An electron in a hard sphere with a field gradient and a magnetic field

In atomic units and without spin, H = ½(p + A)² + 5(2z² − x² − y²), with A = 5(−y, x, 0), in the continuum ball r < 1, with ψ = 0 at its wall. Enclose E, the lowest level with L_z = 0 and even parity in z. Levels are counted within that sector.

Bounds are rounded outwards (lower ones and floors down, upper ones up). Gaps come from the printed numbers.

Split off U = 5(2z² − x² − y²) + 12.5(x² + y²), which is at least −5 in the ball. The rest, including 5L_z, separates, and local energies bound its first levels:
level | orbital | at least | with U = −5
1 | 1s | 4.93 | −0.07
2 | 3d | 16.60 | 11.60
3 | 2s | 19.73 | 14.73
4 | 5g | 33.47 | 28.47

Try f = (1 − r)Y(0, 0), where Y(ℓ, m) are normalized spherical harmonics with Condon–Shortley signs.
  (2z² − x² − y²)Y(0, 0) = r²[(2√5/5)Y(2, 0)], and ⟨r²⟩ = 2/7.
  (x² + y²)Y(0, 0) = r²[(2/3)Y(0, 0) − (2√5/15)Y(2, 0)], and ⟨r²⟩ = 2/7.
With ⟨½p²⟩ = 5, E ≤ 5 + 50/21 ≤ 7.39, and the variance is 8.855. Temple's bound E ≥ ⟨H⟩ − variance/(ρ − ⟨H⟩) needs a floor ρ under level 2 but above ⟨H⟩, and 11.60 is one.

To raise it, replace U by sU − 5(1 − s), so that every level rises with s. A floor ρ for one level then stays valid at larger s. There, each negative root of (H − ρ)v = μ(H − ρ)²v in a basis gives a floor ρ + 1/μ for one of the levels below (Lehmann). With 56 polynomials, and each s chosen beforehand from their Ritz values:
s | floor used | new floors, from level 1 | seconds, given the matrices
1 | 28.47 for level 4 | 7.13, 20.35, 22.47 | 0.004
With ρ = 20.35 as the floor for level 2, the single function f gives about 7.381 − 8.855/12.97, so E ≥ 6.69. Four orthogonal functions, each normalized, have:
function | row of H | row of H² | coefficient
(1 − r)Y(0, 0) | 7.38095, 1.57485, 0.25717, 0 | 63.3333, 52.9150, 8.4165, 3.0457 | 20
(1 − r)(r − 1/2)Y(0, 0) | 1.57485, 23.77778, 0.27217, 0.18803 | 52.9150, 768.7879, 15.2165, 19.0574 | −1
r²(1 − r)Y(2, 0) | 0.25717, 0.27217, 22.48485, 8.13667 | 8.4165, 15.2165, 661.6769, 995.3306 | −3
r²(1 − r)(r − 7/10)Y(2, 0) | 0, 0.18803, 8.13667, 52.16606 | 3.0457, 19.0574, 995.3306, 4499.2458 | 1
That mixture has ⟨H⟩ ≈ 3089.27003/411 ≈ 7.516472, ⟨H²⟩ ≈ 27632.8944/411 ≈ 67.23332 and variance 10.7360, so 6.67 ≤ E ≤ 7.52.

Lehmann's lower bound is Temple's for the best mixture. Here it and Ritz's upper bound use polynomials in r, x, y and z that vanish at the wall, and Δ ≈ 13.2 is the distance to level 2.
degree | functions | Lehmann from 11.60 | Lehmann from 20.35 | Ritz | gap/Δ | seconds, given the matrices
1 | 1 | 5.2 | 6.69 | 7.39 | 0.053 | 0.004
2 | 2 | 5.6 | 6.72 | 7.24 | 0.039 | 0.006
3 | 4 | 6.92 | 7.111 | 7.151 | 0.0030 | 0.005
4 | 6 | 7.125 | 7.1348 | 7.1387 | 3.0e-4 | 0.005
5 | 9 | 7.1354 | 7.13750 | 7.13839 | 6.7e-5 | 0.004
7 | 16 | 7.138311 | 7.1383208 | 7.1383255 | 3.6e-7 | 0.005

The best function has ⟨2z² − x² − y²⟩ ≈ −0.00906 (f has 0) and ⟨x² + y²⟩ ≈ 0.168 (f has 0.190), and its largest weights are 0.99971 on Y(0, 0) and 2.9e-4 on Y(2, 0) (uncertified).

Scaling the applied fields:
factor | steps in s | level 2's floor before | after | lower | upper
0.1 | 0 | 16.10 | 16.10 | 4.9567 | 4.9568
0.3 | 1 | 15.10 | 17.18 | 5.1363 | 5.1364
0.7 | 1 | 13.10 | 18.66 | 6.0390 | 6.0391
1 | 1 | 11.60 | 20.35 | 7.1383 | 7.1384
1.3 | 1 | 10.10 | 22.40 | 8.5054 | 8.5055